From DQG towards DQG+T1+T2, one inequality at a time: 6-fluorofulvene (C₆H₅F) with C2–H2 at 1.3 Å, (6e, 6o)

The model geometry is planar Cs, with these bond lengths in Å: C1–C2 1.34; C1–C5 1.46; C2–C3 1.46; C3–C4 1.34; C4–C5 1.46; C5–C6 1.33; C6–F 1.33; C1–H1 1.07; C2–H2 1.07; C3–H3 1.07; C4–H4 1.07; C6–H5 1.08. Angles: C5–C1–C2 108°, C3–C2–C1 109°, C6–C5–C1 125°, F–C6–C5 123°, H1–C1–C2 128°, H2–C2–C1 127°, H3–C3–C2 124°, H4–C4–C5 124°, H5–C6–C5 125°. Dihedral: F–C6–C5–C1 180°. From there C2–H2 is set to 1.3 Å, the pieces moving rigidly. H is the Coulomb Hamiltonian of 6 electrons in the 6 natural orbitals of a ¹A′ CASSCF/6-31G solution, with 22 inner orbitals (19 a′, 3 a″) kept full. This finite model is defined by its integrals in double precision, and its lower bounds say nothing about the continuum.

Orbitals (Cs labels; main atomic weights):
1 (a′): σ(C1–C2); C1 2p 39%, C2 2p 31%
2 (a′): σ(C2–H2); H2 1s 46%, C2 2p 41%
3 (a″): π(C1–C2); C1 2p 48%, C2 2p 48%
4 (a″): π*(C1–C2); C2 2p 47%, C1 2p 45%
5 (a′): σ*(C2–H2); H2 1s 52%, C2 2p 25%
6 (a′): σ*(C1–C2); C2 2p 34%, C1 2p 26%, C1 2s 22%

The determinant Φ with occupations |222000⟩ lies at −329.3512 hartree. E is H's lowest singlet eigenvalue, in millihartree (mEh) from there, and −E will be called the correlation energy. Starting from the DQG lower bound, how much does each short violated inequality of type T1 or T2 buy?

Energy bounds are rounded outwards (lower ones down, upper ones up). The gaps and percentages that follow come from the printed numbers.

⟨H⟩ is linear in the one- and two-electron density matrices (the moments), so its minimum under conditions that every state obeys is a lower bound, here certified in interval arithmetic. The minimizing moments are called the optimum. With annihilators a, occupations n = a†a and their total N, ⟨B†B⟩ ≥ 0 for any linear combination B of monomials aa (D), a†a† (Q) or a†a (G). For aaa (T1) or a†aa (T2), the three-electron terms cancel in ⟨B†B + BB†⟩ ≥ 0. The moments are spin-invariant, and obey the sum rules ⟨X(N − 6)⟩ = ⟨XS_z⟩ = 0 for X = 1 or a†a.

Full CI (95 ¹A′ functions) gives a state Ψ with the leading weights |222000⟩ 0.938, |220200⟩ 0.028, |202020⟩ 0.015, |121101⟩ 0.0081, |022002⟩ 0.0027, |211110⟩ 0.0026 and occupations 1.982, 1.963, 1.929, 0.071, 0.037, 0.018. Ψ proves E ≤ −82.3374 and is numerically exact, so a lower bound's gap to that is its own slack. DQG gives E ≥ −88.02, a gap of 6.9% of the correlation energy, and DQG+T1+T2 gives E ≥ −82.5255 (0.23%, in 1.1 s). Each step below finds a few monomials that expose a violation in the last optimum, imposes the condition on all their combinations (a small block of its matrix), and minimizes again. Progress is given as a share of the way from DQG to DQG+T1+T2. Moments are uncertified, and those of the DQG optimum include the occupations 1.980, 1.960, 1.921, 0.079, 0.041, 0.020.

Step 1. The optimum violates T2 on orbitals 2 [σ(C2–H2)], 3 [π(C1–C2)], 4 [π*(C1–C2)] and 5 [σ*(C2–H2)]. Take B₁ = a†₂↓a₅↓a₃↑ and B₂ = a†₂↓a₄↓a₂↑ (braces are anticommutators).
rounded mean of | Ψ | DQG
{B₁†, B₁} = (1−n₂↓)n₃↑n₅↓ + n₂↓(1−n₃↑)(1−n₅↓) = n₂↓ − n₂↓n₃↑ − n₂↓n₅↓ + n₃↑n₅↓ | 0.0487 | 0.0497
{B₂†, B₂} = n₂↑(1−n₂↓)n₄↓ + (1−n₂↑)n₂↓(1−n₄↓) | 0.0022 | −0.0001
{B₁†, B₂} = [(1−n₂↓) + n₂↓]a†₃↑a†₅↓a₄↓a₂↑ = a†₃↑a†₅↓a₄↓a₂↑ | 0.0075 | 0.0120
The last column's −0.0001 for B₂ is already impossible, and the cross term makes it worse. For B = B₁ − 3B₂, ⟨B†B + BB†⟩ = 0.0497 − 9×0.0001 − 6×0.0120 = −0.0232, against 0.0235 in Ψ. Then E ≥ −87.71, up by 0.31, and 5.6% of the way.

Step 2. The optimum violates T2 on orbitals 2 [σ(C2–H2)], 3 [π(C1–C2)], 4 [π*(C1–C2)] and 5 [σ*(C2–H2)]. Take B₁ = a†₂↓a₅↑a₃↑ and B₂ = a†₂↓a₄↑a₂↑.
rounded mean of | Ψ | after step 1
{B₁†, B₁} = (1−n₂↓)n₃↑n₅↑ + n₂↓(1−n₃↑)(1−n₅↑) = n₂↓ − n₂↓n₃↑ − n₂↓n₅↑ + n₃↑n₅↑ | 0.0485 | 0.0492
{B₂†, B₂} = n₂↑(1−n₂↓)n₄↑ + (1−n₂↑)n₂↓(1−n₄↑) | 0.0025 | 0.0006
{B₁†, B₂} = [(1−n₂↓) + n₂↓]a†₃↑a†₅↑a₄↑a₂↑ = a†₃↑a†₅↑a₄↑a₂↑ | 0.0091 | 0.0109
In the last column the cross term's size exceeds the Cauchy–Schwarz limit √(0.0492×0.0006) = 0.0054. For B = B₁ − 3B₂, ⟨B†B + BB†⟩ = 0.0492 + 9×0.0006 − 6×0.0109 = −0.0108, against 0.0164 in Ψ. Then E ≥ −87.44, up by 0.27, and 11% of the way.

Step 3. The optimum violates T2 on orbitals 2 [σ(C2–H2)], 3 [π(C1–C2)], 4 [π*(C1–C2)] and 5 [σ*(C2–H2)]. Take B₁ = a†₄↓a₅↑a₃↑ and B₂ = a†₅↓a₅↑a₂↑.
rounded mean of | Ψ | after step 2
{B₁†, B₁} = n₃↑(1−n₄↓)n₅↑ + (1−n₃↑)n₄↓(1−n₅↑) = n₄↓ − n₃↑n₄↓ + n₃↑n₅↑ − n₄↓n₅↑ | 0.0449 | 0.0455
{B₂†, B₂} = n₂↑n₅↑(1−n₅↓) + (1−n₂↑)(1−n₅↑)n₅↓ | 0.0023 | 0.0007
{B₁†, B₂} = −[n₅↑ + (1−n₅↑)]a†₃↑a†₅↓a₄↓a₂↑ = −a†₃↑a†₅↓a₄↓a₂↑ | −0.0075 | −0.0101
In the last column the cross term's size exceeds the Cauchy–Schwarz limit √(0.0455×0.0007) = 0.0056. For B = B₁ + 4B₂, ⟨B†B + BB†⟩ = 0.0455 + 16×0.0007 − 8×0.0101 = −0.0241, against 0.0217 in Ψ. Then E ≥ −87.29, up by 0.15, and 13% of the way.

Step 4. The optimum violates T2 on orbitals 2 [σ(C2–H2)], 3 [π(C1–C2)], 4 [π*(C1–C2)] and 5 [σ*(C2–H2)]. Take B₁ = a†₄↓a₅↓a₅↑ and B₂ = a†₃↓a₅↑a₂↓.
rounded mean of | Ψ | after step 3
{B₁†, B₁} = (1−n₄↓)n₅↑n₅↓ + n₄↓(1−n₅↑)(1−n₅↓) = n₄↓ − n₄↓n₅↑ − n₄↓n₅↓ + n₅↑n₅↓ | 0.0485 | 0.0481
{B₂†, B₂} = n₂↓(1−n₃↓)n₅↑ + (1−n₂↓)n₃↓(1−n₅↑) | 0.0029 | 0.0008
{B₁†, B₂} = −[n₅↑ + (1−n₅↑)]a†₃↓a†₅↓a₄↓a₂↓ = −a†₃↓a†₅↓a₄↓a₂↓ | −0.0091 | −0.0102
In the last column the cross term's size exceeds the Cauchy–Schwarz limit √(0.0481×0.0008) = 0.0062. For B = B₁ + 4B₂, ⟨B†B + BB†⟩ = 0.0481 + 16×0.0008 − 8×0.0102 = −0.0207, against 0.0221 in Ψ. Then E ≥ −87.24, up by 0.05, and 14% of the way.

Step 5. The optimum violates T1 on orbitals 1 [σ(C1–C2)], 2 [σ(C2–H2)], 5 [σ*(C2–H2)] and 6 [σ*(C1–C2)]. Take B₁ = a₆↑a₁↓a₁↑ and B₂ = a₅↓a₂↑a₁↑.
rounded mean of | Ψ | after step 4
{B₁†, B₁} = n₁↑n₁↓n₆↑ + (1−n₁↑)(1−n₁↓)(1−n₆↑) = 1 − n₁↑ − n₁↓ − n₆↑ + n₁↑n₁↓ + n₁↑n₆↑ + n₁↓n₆↑ | 0.0013 | 0.0009
{B₂†, B₂} = n₁↑n₂↑n₅↓ + (1−n₁↑)(1−n₂↑)(1−n₅↓) | 0.0013 | 0.0001
{B₁†, B₂} = [n₁↑ + (1−n₁↑)]a†₁↓a†₆↑a₅↓a₂↑ = a†₁↓a†₆↑a₅↓a₂↑ | −0.0005 | −0.0016
In the last column the cross term's size exceeds the Cauchy–Schwarz limit √(0.0009×0.0001) = 0.0003. For B = B₁ + B₂, ⟨B†B + BB†⟩ = 0.0009 + 0.0001 − 2×0.0016 = −0.0022, against 0.0016 in Ψ. Then E ≥ −87.18, up by 0.06, and 15% of the way.

Step 6. The optimum violates T1 on orbitals 1 [σ(C1–C2)], 2 [σ(C2–H2)], 5 [σ*(C2–H2)] and 6 [σ*(C1–C2)]. Take B₁ = a₆↑a₅↑a₁↓ and B₂ = a₆↓a₅↑a₂↑.
rounded mean of | Ψ | after step 5
{B₁†, B₁} = n₁↓n₅↑n₆↑ + (1−n₁↓)(1−n₅↑)(1−n₆↑) = 1 − n₁↓ − n₅↑ − n₆↑ + n₁↓n₅↑ + n₁↓n₆↑ + n₅↑n₆↑ | 0.0043 | 0.0039
{B₂†, B₂} = n₂↑n₅↑n₆↓ + (1−n₂↑)(1−n₅↑)(1−n₆↓) | 0.0017 | 0.0000
{B₁†, B₂} = [n₅↑ + (1−n₅↑)]a†₁↓a†₆↑a₆↓a₂↑ = a†₁↓a†₆↑a₆↓a₂↑ | 0.0014 | 0.0022
In the last column B₂ has a mean square of about zero, which by Cauchy–Schwarz leaves no room for such a cross term. For B = B₁ − 2B₂, ⟨B†B + BB†⟩ = 0.0039 + 4×0.0000 − 4×0.0022 = −0.0049, against 0.0055 in Ψ. Then E ≥ −87.10, up by 0.08, and 17% of the way.

Step 7. The optimum violates T2 on orbitals 2 [σ(C2–H2)], 4 [π*(C1–C2)] and 5 [σ*(C2–H2)]. Take B₁ = a†₄↓a₅↑a₂↑ and B₂ = a†₅↓a₅↑a₄↑.
rounded mean of | Ψ | after step 6
{B₁†, B₁} = n₂↑(1−n₄↓)n₅↑ + (1−n₂↑)n₄↓(1−n₅↑) = n₄↓ − n₂↑n₄↓ + n₂↑n₅↑ − n₄↓n₅↑ | 0.0009 | 0.0001
{B₂†, B₂} = n₄↑n₅↑(1−n₅↓) + (1−n₄↑)(1−n₅↑)n₅↓ | 0.0009 | 0.0001
{B₁†, B₂} = −[n₅↑ + (1−n₅↑)]a†₂↑a†₅↓a₄↓a₄↑ = −a†₂↑a†₅↓a₄↓a₄↑ | 0.0000 | 0.0009
In the last column the cross term's size exceeds the Cauchy–Schwarz limit √(0.0001×0.0001) = 0.0001. For B = B₁ − B₂, ⟨B†B + BB†⟩ = 0.0001 + 0.0001 − 2×0.0009 = −0.0016, against 0.0018 in Ψ. Then E ≥ −87.09, up by 0.01, and 17% of the way.

Step 8. The optimum violates T2 on orbitals 2 [σ(C2–H2)], 3 [π(C1–C2)], 5 [σ*(C2–H2)] and 6 [σ*(C1–C2)]. Take B₁ = a†₃↓a₆↑a₂↑ and B₂ = a†₃↓a₅↑a₂↑.
rounded mean of | Ψ | after step 7
{B₁†, B₁} = n₂↑(1−n₃↓)n₆↑ + (1−n₂↑)n₃↓(1−n₆↑) = n₃↓ − n₂↑n₃↓ + n₂↑n₆↑ − n₃↓n₆↑ | 0.0187 | 0.0160
{B₂†, B₂} = n₂↑(1−n₃↓)n₅↑ + (1−n₂↑)n₃↓(1−n₅↑) | 0.0012 | 0.0000
{B₁†, B₂} = [n₂↑(1−n₃↓) − (1−n₂↑)n₃↓]a†₆↑a₅↑ = (n₂↑ − n₃↓)a†₆↑a₅↑ | −0.0030 | −0.0035
In the last column B₂ has a mean square of about zero, which by Cauchy–Schwarz leaves no room for such a cross term. For B = B₁ + 3B₂, ⟨B†B + BB†⟩ = 0.0160 + 9×0.0000 − 6×0.0035 = −0.0050, against 0.0115 in Ψ. Then E ≥ −87.05, up by 0.04, and 18% of the way.

Some later steps, taken in the same way:
step | type | the block's lowest eigenvalue | E ≥ | of the way | gap over −E
10 | T1 | −0.00066 | −86.93 | 20% | 5.6%
15 | T1 | −0.00090 | −86.55 | 27% | 5.1%
20 | T2 | −0.00065 | −86.37 | 30% | 4.9%
30 | T1 | −0.00022 | −86.05 | 36% | 4.5%
40 | T1 | −0.00050 | −85.83 | 40% | 4.2%

At step 10, withdrawing the block of step 1, 2, 3, 4, 5, 6, 7 or 8 would cost 0.22, 0.09, 0.16, under 0.01, 0.07, 0.03, 0.01 or 0.08 mEh. After step 40, the whole matrices still have an eigenvalue of −0.0024 in T1 and −0.0034 in T2.